Onsager's lower bound for Gd³⁴⁺

Gd³⁴⁺ (zinc-like gadolinium) has 30 electrons and a fixed nucleus, with H = Σᵢ(−½∇ᵢ² − 64/rᵢ) + W (continuum, nonrelativistic, atomic units), where W sums 1/rᵢⱼ over 435 pairs. Bound its lowest energy E by replacing W with a one-electron potential.

Bounds are rounded outwards (lower ones down, upper ones up). Gaps and percentages come from the printed numbers.

The Hartree–Fock determinant [Ar] 3d¹⁰ 4s² ¹S gives E ≤ −10172. Its repulsion, 2133, is a spherical Hartree energy of 2322 less X = 189 for exchange and self-interaction. Dropping W leaves hydrogenic shells with 2, 8, 18 and 2 electrons, so E ≥ −64²(2/2 + 8/8 + 18/18 + 2/32) = −12544.

Smear each electron into a unit cloud ∝ exp(−|x − xᵢ|²/s²). By Newton's theorem two clouds repel by at most 1/rᵢⱼ, and the 30 clouds minus any screening charge σ have positive Coulomb energy, a square that we drop. If σ is a sum of Gaussians with charges q and radii a,

W ≥ Σᵢu(rᵢ) − D,  u(r) = Σq erf(r/√(a² + s²))/r − 1/(√(2π)s),  D = ΣΣqq′/√(π(a² + a′²)).

The electrons are now independent, so E is at least the sum of the 30 lowest levels of −½∇² − 64/r + u, less D. One Gaussian, with q = 26.8, a = 0.14 and s = 0.05, makes u = 26.8 erf(r/√0.0221)/r − 1/(0.05√(2π)) and D = 26.8²/(0.14√(2π)) ≤ 2046.69. Sturm counts bound the levels from below, per electron: 1s² −1854.76, 2s² −343.25, 2p⁶ −336.40, 3s² −118.04, 3p⁶ −112.42, 3d¹⁰ −99.16, 4s² −63.71, so E ≥ −8444.04 − 2046.69 ≥ −10491.

Mean radii run from 0.024 to 0.51, so let each electron take, at each r, the allowed s that makes u largest. Each row refits the parameters (the first four rows start from the later ones), and its gap is measured from −10172.

Gaussians in σ | total charge | allowed widths | E ≥ | gap | gap/X | seconds
1 | 26.8 | 0.05 | −10491 | 319 | 1.69 | 0.5
4 | 29.8 | 0.044 | −10448 | 276 | 1.46 | 0.4
4 | 29.99 | 0.029, 0.073 | −10382 | 210 | 1.11 | 0.7
4 | 30 | 0.023, 0.043, 0.086 | −10368 | 196 | 1.04 | 0.7
1 | 26.2 | all | −10432 | 260 | 1.38 | 0.4
2 | 28.8 | all | −10354 | 182 | 0.963 | 0.5
3 | 29.6 | all | −10349 | 177 | 0.937 | 2
4 | 29.9 | all | −10348 | 176 | 0.931 | 2

Of the first row's gap, more Gaussians alone remove 13%, free widths alone 18%, and both 45%.

With the single width 0.044, (q, a) = (1.1, 0.046), (6, 0.071), (17.2, 0.18), (5.5, 0.32) gives D ≤ 2136.39 and, per electron, the lower bounds 1s² −1837.04, 2s² −339.15, 2p⁶ −329.73, 3s² −114.75, 3p⁶ −109.33, 3d¹⁰ −97.52, 4s² −59.82, so E ≥ −8311.08 − 2136.39 ≥ −10448.

The last row's (q, a) = (1.7, 0.023), (5.9, 0.066), (16.8, 0.18), (5.5, 0.36) gives D ≤ 2230.84 (the unrounded sum of self-energies near 50.1, 210, 626, 33.5 and cross terms near 162, 178, 29.2, 583, 100, 259). At a few radii, with one term for each Gaussian and the smeared electron's self-energy last, adding the terms as rounded:

r | best s | u(r) | screened charge 64 − ru
0.01 | 0.016 | 66 + 97 + 105 + 17 − 25 = 260 | 61.4
0.02 | 0.018 | 57 + 95 + 104 + 17 − 22 = 251 | 59.0
0.05 | 0.027 | 32.4 + 80.1 + 101.6 + 17.1 − 14.8 = 216.4 | 53.2
0.1 | 0.042 | 16.9 + 54.8 + 93.4 + 16.7 − 9.5 = 172.3 | 46.8
0.2 | 0.071 | 8.5 + 29.4 + 71.9 + 15.4 − 5.6 = 119.6 | 40.1
0.5 | 0.20 | 3.40 + 11.79 + 33.31 + 10.05 − 1.99 = 56.56 | 35.7
1 | 0.45 | 1.70 + 5.89 + 16.74 + 5.42 − 0.89 = 28.86 | 35.1

Its lowest levels, beside those of the bare nucleus:

subshell | electrons | −64²/2n² | level ≥ | running sum
1s | 2 | −2048 | −1802.08 | −3604.16
2s | 2 | −512 | −333.23 | −4270.62
2p | 6 | −512 | −321.07 | −6197.04
3s | 2 | −228 | −111.34 | −6419.72
3p | 6 | −228 | −105.83 | −7054.70
3d | 10 | −228 | −95.46 | −8009.30
4s | 2 | −128 | −53.69 | −8116.68

So E ≥ −8116.68 − 2230.84 ≥ −10348, and the gap of 176 is 1.7% of the upper bound's size and 8.3% of the repulsion. Deleting each Gaussian in turn, without refitting, costs 47, 237, 668 and 34.

Evaluating each step in the determinant splits the gap (uncertified):

source | first row | last row
smearing | 159.4 | 78.0
square: clouds about their mean | 115.7 | 96.0
square: that mean minus σ | 37.8 | 0.3
the rest: orbital relaxation, mesh and rounding | 6.1 | 1.7

The hole energy, u minus the potential of σ, stands in for exchange. Per electron:

orbital | ⟨r⟩ | s there | exchange | hole energy | ratio
1s | 0.024 | 0.019 | −22.2 | −33.8 | 1.5
2s | 0.10 | 0.042 | −8.91 | −15.5 | 1.7
2p | 0.085 | 0.038 | −8.80 | −17.3 | 2.0
3s | 0.26 | 0.091 | −4.25 | −7.64 | 1.8
3p | 0.24 | 0.084 | −4.07 | −8.05 | 2.0
3d | 0.22 | 0.077 | −3.87 | −8.50 | 2.2
4s | 0.51 | 0.20 | −1.31 | −3.55 | 2.7

Summed over the determinant's electrons, hole energies overshoot exchange by 23, 64, 77 and 4.5 in shells n = 1, 2, 3 and 4. The gap is 3.4 times the 4s orbital's binding energy, 52.1, far too coarse for ionization energies.